Γ₈⊗(e + t₂) Jahn–Teller model: bounds on ⟨N⟩

An electronic quartet is coupled to five degenerate vibrations aᵢ through Hermitian 4×4 matrices with ΓᵢΓₖ + ΓₖΓᵢ = 2δᵢₖ. Their number of quanta, N = Σaᵢ†aᵢ, has no cut-off, and in units of one quantum
H = N + 0.8ΣᵢΓᵢ(aᵢ + aᵢ†).
Enclose ⟨N⟩ in the lowest of the states that H connects to a state of one quantum that ΣΓᵢaᵢ annihilates.

Bounds are rounded outwards (lower ones down, upper ones up), and pivots are rounded down. Widths come from the printed numbers.

With A = ΣΓᵢaᵢ, anticommutation gives AA† + A†A = 2N + 5. So repeated A† generates a chain from N = 1, along which A†A takes the values 0, 7, 2, 9, 4, …. In this chain d(n) = ⟨n|H|n⟩ and β(n) = ⟨n−1|H|n⟩², counting sites from 0.
d(2j) = 2j + 1, β(2j) = 0.64(2j).
d(2j+1) = 2j + 2, β(2j+1) = 0.64(2j+7).
Thus d = 1, 2, 3, 4, 5, 6, 7, 8, … and β = 0, 4.48, 1.28, 5.76, 2.56, 7.04, 3.84, 8.32, ….

The lowest state is a trial state for H + εN, whose lowest level therefore obeys E(ε) ≤ E(0) + ε⟨N⟩. So E(0) is needed from above, and E(±ε) from below. The state ψ = (100, −89, 39, −22, 7, −3, 1) has Σψ² = 19985 and Σdψ² = 10000 + 15842 + 4563 + 1936 + 245 + 54 + 7 = 32647, and the links subtract 2(8900√4.48 + 3471√1.28 + 858√5.76 + 154√2.56 + 21√7.04 + 3√3.84) ≥ 50263.8, so ⟨H⟩ ≤ (32647 − 50263.8)/19985 ≤ −0.8815. Its own value of N, (10000 + 15842 + 4563 + 1936 + 245 + 54 + 7)/19985 ≈ 1.63, is no bound.

For ε = 0.05, d(2j) = 2.1j + 1.05 and d(2j+1) = 2.1j + 2.1. For any weight q > 0, a link can lower the energy by at most qψ(n)² + (β/q)ψ(n−1)², by a completed square. So H ≥ diag R, with R(n) = d(n) − q(n) − β(n+1)/q(n+1) and q(0) = 0. The weights q(2j) = 0.8(2j) and q(2j+1) = 0.4(2j+7) give
R(2j) = 2.1j + 1.05 − 0.8(2j) − 1.6 = 0.5j − 0.55,
R(2j+1) = 2.1j + 2.1 − 0.4(2j+7) − 0.8 = 1.3j − 1.5.
Beyond site 6, R(n) ≥ R(8) = 1.45 ≥ x = −0.8008, so there the pivots of H − x, eliminated inwards by p(n) = d(n) − x − β(n+1)/p(n+1), are at least q(n). From q(7) = 5.2, rounding down:
p(6): 8.1508 − 8.32/5.2 → 6.5508
p(5): 7.1008 − 3.84/6.5508 → 6.5146
p(4): 6.0508 − 7.04/6.5146 → 4.9701
p(3): 5.0008 − 2.56/4.9701 → 4.4857
p(2): 3.9508 − 5.76/4.4857 → 2.6667
p(1): 2.9008 − 1.28/2.6667 → 2.4208
p(0): 1.8508 − 4.48/2.4208 → 0.0001
All are positive, so E(0.05) ≥ −0.8008.

For ε = −0.05, d(2j) = 1.9j + 0.95 and d(2j+1) = 1.9j + 1.9. The same q gives R(2j) = 0.3j − 0.65 and R(2j+1) = 1.1j − 1.7. Beyond site 6, R(n) ≥ R(8) = 0.55 ≥ x = −0.9644, and from q(7) = 5.2:
p(6): 7.6144 − 8.32/5.2 → 6.0144
p(5): 6.6644 − 3.84/6.0144 → 6.0259
p(4): 5.7144 − 7.04/6.0259 → 4.5461
p(3): 4.7644 − 2.56/4.5461 → 4.2012
p(2): 3.8144 − 5.76/4.2012 → 2.4433
p(1): 2.8644 − 1.28/2.4433 → 2.3405
p(0): 1.9144 − 4.48/2.3405 → 0.0002
So E(−0.05) ≥ −0.9644.

Hence ⟨N⟩ ≥ (−0.8008 + 0.8815)/0.05 = 1.614 and ⟨N⟩ ≤ (−0.8815 + 0.9644)/0.05 = 1.658. With more digits in the energies, and ⟨N⟩ ≈ 1.63 as the scale:
last site kept | ε | lower | upper | width/⟨N⟩
3 | ±0.1 | 1.43 | 1.86 | 0.26
3 | ±0.01 | −0.13 | 3.42 | 2.2
3 | ±0.001 | −16.1 | 19.4 | 22
6 | ±0.1 | 1.605 | 1.670 | 0.040
6 | ±0.01 | 1.625 | 1.644 | 0.012
6 | ±0.001 | 1.57 | 1.70 | 0.080
11 | ±0.1 | 1.605 | 1.670 | 0.040
11 | ±0.01 | 1.6314 | 1.6377 | 0.0039
11 | ±0.001 | 1.63420 | 1.63484 | 3.9e-4

The curvature −E″(0) ≈ 0.63 adds about 0.63|ε| to the width at small ε, while errors in the energies are divided by |ε|. From the row with last site 11 and ε = ±0.001, 1.63420 ≤ ⟨N⟩ ≤ 1.63484.